Two equal rooms joined by one door

The hard box 0 < x < 12, 0 < y < 3 has a thin hard wall at x = 6, open for 0 < y < 2. Bound the lowest levels of the continuum −∇².

Bounds, including those on the lowest level's shift, are rounded outwards (lower ones down, upper ones up). Gaps and the shift come from the printed numbers.

Without the wall, the first levels are 17π²/144 = 1.165 and 5π²/36 = 1.370778. With the door shut, the first is 5π²/36 = 1.370778. At energy E, the mode sin qy with q = mπ/3 has κ = √(q² − E), and with unit value at the wall and zero at both ends, its slope drops there by D = 2κ coth 6κ.

Weinstein's method lowers the levels by relaxing ψ = 0 on the wall to the single condition ∫gψ dy = 0. Take g = 6 on (2, 2.25) and 1 on (2.25, 3), so that G = ∫g sin qy dy = [6 cos(2q) − 5 cos(9q/4) − cos(3q)]/q. At E = 1.27:

m | κ | D | G | G²/D ≤
1 | 0.4164i | −1.111 | 1.4663 | −1.935
2 | 1.7654 | 3.531 | −1.910 | 1.034
3 | 2.9325 | 5.865 | 1.103 | 0.208
4 | 4.0343 | 8.069 | 0.239 | 0.008
5 | 5.113 | 10.23 | −1.057 | 0.110
6 | 6.181 | 12.36 | 0.796 | 0.052
7 | 7.243 | 14.49 | 0.209 | 0.004
8 | 8.301 | 16.60 | −1.074 | 0.070
9 | 9.357 | 18.71 | 1.118 | 0.067
10 | 10.41 | 20.82 | −0.382 | 0.008

The later terms add at most 0.084, for a total of at most −0.29. A negative total means that the constraint removes the one level below E, so λ₁ ≥ 1.27. From above, let ψ solve −∇²ψ = Eψ in each room. Across the door it is piecewise linear, with 0 at the ends and 1 at 1 and 1 at 1.5. Its transform is F = [sin(q) + 2 sin(3q/2) − 2 sin(2q)]/q². At E = 1.3:

m | κ | D | F | F²D ≤
1 | 0.45097i | −1.937 | 1.0341 | −2.071
2 | 1.757 | 3.514 | 0.5923 | 1.233
3 | 2.9274 | 5.855 | −0.2026 | 0.241
4 | 4.0306 | 8.061 | −0.148 | 0.177
5 | 5.110 | 10.22 | 0.1045 | 0.112
7 | 7.241 | 14.48 | −0.0533 | 0.042
8 | 8.300 | 16.60 | 0.037 | 0.023
9 | 9.356 | 18.71 | 0.023 | 0.010
10 | 10.41 | 20.82 | −0.024 | 0.012
11 | 11.463 | 22.93 | −0.009 | 0.002

The modes that the table skips have F = 0. The later terms add at most 0.026, for a total of at most −0.193. This has the sign of ∫|∇ψ|² − Eψ², so λ₁ ≤ 1.3. With several functions of each kind the sums become matrices, whose negative eigenvalues count the levels. The first row below starts afresh, with a constant g on each piece of wall and a single hat function in each door, and later rows subdivide these, most finely near the wall's tips. Levels that the first row already fixes to within 0.05% are left out.

functions g, ψ | λ₁ | λ₃ | λ₅ | λ₁'s gap/shift | time
1, 1 | 1.261 to 1.310 | 1.84 to 1.96 | 2.92 to 3.06 | 57% | 0.1 s
3, 3 | 1.279 to 1.290 | 1.882 to 1.907 | 2.966 to 2.997 | 13% | 0.1 s
6, 6 | 1.2831 to 1.2858 | 1.889 to 1.897 | 2.975 to 2.983 | 3.1% | 0.2 s
13, 13 | 1.28422 to 1.28445 | 1.892 to 1.893 | 2.977 to 2.979 | 0.27% | 0.3 s

The shift of λ₁ from the shut room is 0.08632 to 0.08656, and the table divides by the first. This shift is also the splitting from the lowest odd state, since that ignores the door.